How small can Au¹²⁺ be?

The gold ion Au¹²⁺ has 67 electrons and a fixed nucleus, with H = Σᵢ(−½∇ᵢ² − 79/rᵢ) + W (continuum, nonrelativistic, atomic units), where W sums 1/rᵢⱼ over 2211 pairs. What do bounds on energies prove about ⟨Σrᵢ⟩, ⟨Σrᵢ²⟩ and ⟨Σ1/rᵢ²⟩ in an exact ground state, of energy E?

Bounds are rounded outwards (lower ones down, upper ones up), as are the two percentages that pin ⟨Σ1/rᵢ²⟩. The gap and percentages come from the printed numbers.

The Hartree–Fock determinant [Kr] 4d¹⁰ 4f¹⁴ 5s² 5p⁵ ²P° gives E ≤ −17823. So for an observable A and any number t, a lower bound L on H + tA gives, in the ground state, t⟨A⟩ ≥ L − E ≥ L + 17823. Smearing the 67 electrons to Gaussians of width s lowers their repulsion, and their difference from a screening charge (charges q shaped like exp(−r²/a²)) has a positive Coulomb energy. Dropping that square gives Onsager's inequality W ≥ Σᵢu(rᵢ) − D, with u(r) = maxₛ[Σq erf(r/√(a² + s²))/r − 1/(√(2π)s)] and D = ΣΣqq′/√(π(a² + a′²)). That leaves independent electrons, whose lowest levels we add up. At t = 0, (q, a) = (3.5, 0.026), (13.3, 0.093), (26.7, 0.27), (23.1, 0.59) gives D ≤ 6504.27 (the unrounded sum of self-energies near 188, 759, 1053, 361 and cross terms near 544, 389, 154, 1403, 580, 1073). At a few radii, with one term for each Gaussian and the smeared electron's self-energy last, adding the terms as rounded:

r | best s | u(r) | screened charge 79 − ru
0.01 | 0.014 | 129 + 159 + 111 + 44 − 28 = 415 | 74.9
0.03 | 0.018 | 96 + 153 + 111 + 44 − 22 = 382 | 67.5
0.1 | 0.038 | 34.9 + 111.8 + 105.7 + 43.7 − 10.5 = 285.6 | 50.4
0.3 | 0.089 | 11.7 + 44.3 + 76.9 + 40.3 − 4.5 = 168.7 | 28.4
1 | 0.33 | 3.50 + 13.30 + 26.68 + 22.26 − 1.21 = 64.53 | 14.5
3 | 1.3 | 1.17 + 4.43 + 8.89 + 7.68 − 0.31 = 21.86 | 13.4

Lower bounds on the filled levels of −½∇² − 79/r + u are 1s² −2720.42, 2s² −465.85, 2p⁶ −449.85, 3s² −117.37, 3p⁶ −109.49, 3d¹⁰ −94.40, 4s² −32.55, 4p⁶ −29.06, 4d¹⁰ −22.51, 4f¹⁴ −13.61, 5s² −11.76, 5p⁵ −10.49, so E ≥ −11638.39 − 6504.27 ≥ −18143. That gap, 320 or 1.8% of the upper bound's size, gets divided by t, so t can't be small, while a large t distorts the atom.

The virial theorem puts the kinetic energy at T ≤ 18143. Hardy's inequality gives ⟨Σ1/rᵢ²⟩ ≤ 8T ≤ 145144. Filling oscillator shells, 2 × 1.5 + 6 × 2.5 + 12 × 3.5 + 20 × 4.5 + 27 × 5.5 = 298.5, gives ⟨Σrᵢ²⟩ ≥ 298.5²/2T ≥ 2.4. Filling hydrogenic ones gives ⟨Σ1/rᵢ⟩ ≤ 2√((2/2 + 8/8 + 18/18 + 32/32 + 7/50)T) ≤ 549, so ⟨Σrᵢ⟩ ≥ 67²/549 ≥ 8.1. Adding tA to the one-electron potential, and refitting the screening, gives, around the best t:

A | t | L | ⟨A⟩
Σ1/rᵢ² | −0.02 | −18864 | ≤ 52050
Σ1/rᵢ² | −0.05 | −20274 | ≤ 49020
Σ1/rᵢ² | −0.1 | −24900 | ≤ 70770
Σ1/rᵢ² | 0.03 | −17264 | ≥ 18633
Σ1/rᵢ² | 0.07 | −16338 | ≥ 21214
Σ1/rᵢ² | 0.15 | −14976 | ≥ 18980
Σrᵢ | 70 | −16618 | ≥ 17.2
Σrᵢ | 150 | −15100 | ≥ 18.1
Σrᵢ | 300 | −12594 | ≥ 17.4
Σrᵢ² | 70 | −17415 | ≥ 5.8
Σrᵢ² | 150 | −16794 | ≥ 6.8
Σrᵢ² | 300 | −15898 | ≥ 6.4

With the term 150r², (q, a) = (1.6, 0.018), (5.1, 0.049), (13.9, 0.12), (46.5, 0.32) gives D ≤ 7829.39 and, per electron, the lower bounds 1s² −2685.58, 2s² −433.34, 2p⁶ −417.07, 3s² −85.48, 3p⁶ −77.65, 3d¹⁰ −62.71, 4s² 8.81, 4p⁶ 12.19, 4d¹⁰ 18.20, 4f¹⁴ 25.07, 5s² 58.50, 5g⁵ 59.92, so H + tA ≥ −8963.88 − 7829.39 ≥ −16794. Hence ⟨Σrᵢ²⟩ ≥ (−16794 + 17823)/150 ≥ 6.8. Compared with t = 0, this filling has 5 more in 5g, with 5 fewer in 5p.

With the term 150r, (q, a) = (2.1, 0.02), (7.7, 0.061), (19.1, 0.16), (37.9, 0.34) gives D ≤ 7995.56 and, per electron, the lower bounds 1s² −2673.03, 2s² −415.43, 2p⁶ −400.18, 3s² −59.31, 3p⁶ −52.13, 3d¹⁰ −38.76, 4s² 41.71, 4p⁶ 44.87, 4d¹⁰ 50.41, 4f¹⁴ 56.77, 5s² 90.66, 5p⁵ 92.14, so H + tA ≥ −7103.46 − 7995.56 ≥ −15100. Hence ⟨Σrᵢ⟩ ≥ (−15100 + 17823)/150 ≥ 18.1.

The term −0.05/r² lowers the effective l of s states to √(¼ − 0.1) − ½ = −0.11. Then (q, a) = (2.1, 0.017), (8.1, 0.061), (20.1, 0.17), (35.7, 0.47) gives D ≤ 6649.89 and, per electron, the lower bounds 1s² −3539.67, 2s² −545.95, 2p⁶ −467.50, 3s² −134.37, 3p⁶ −112.73, 3d¹⁰ −95.22, 4s² −36.86, 4p⁶ −29.83, 4d¹⁰ −22.68, 4f¹⁴ −13.57, 5s² −12.93, 5p⁵ −10.86, so H + tA ≥ −13623.20 − 6649.89 ≥ −20274. Hence ⟨Σ1/rᵢ²⟩ ≤ (−20274 + 17823)/(−0.05) ≤ 49020.

For comparison, per electron in the determinant's (not canonical) orbitals:

subshell | ⟨1/r²⟩ | ⟨r⟩ | ⟨r²⟩
1s | 12338 | 0.0192 | 0.000491
2s | 1381 | 0.0806 | 0.00762
2p | 461 | 0.0682 | 0.00562
3s | 314 | 0.203 | 0.0471
3p | 105 | 0.194 | 0.0434
3d | 61.0 | 0.169 | 0.0334
4s | 79.3 | 0.447 | 0.225
4p | 26.2 | 0.451 | 0.230
4d | 14.2 | 0.459 | 0.242
4f | 7.95 | 0.475 | 0.268
5s | 18.1 | 0.960 | 1.02
5p | 5.89 | 1.01 | 1.14
sum over all 67 | 32707 | 25.7 | 16.5

So ⟨Σ1/rᵢ²⟩, of which 1s supplies 75%, is pinned between 64% and 150% of the determinant's value. The bound on ⟨Σrᵢ⟩ reaches 70% (from T alone, 32%), and that on ⟨Σrᵢ²⟩, of which 5p supplies 35%, reaches 41% (from T alone, 15%). Neither gets an upper bound, since for t < 0 the energy is unbounded below.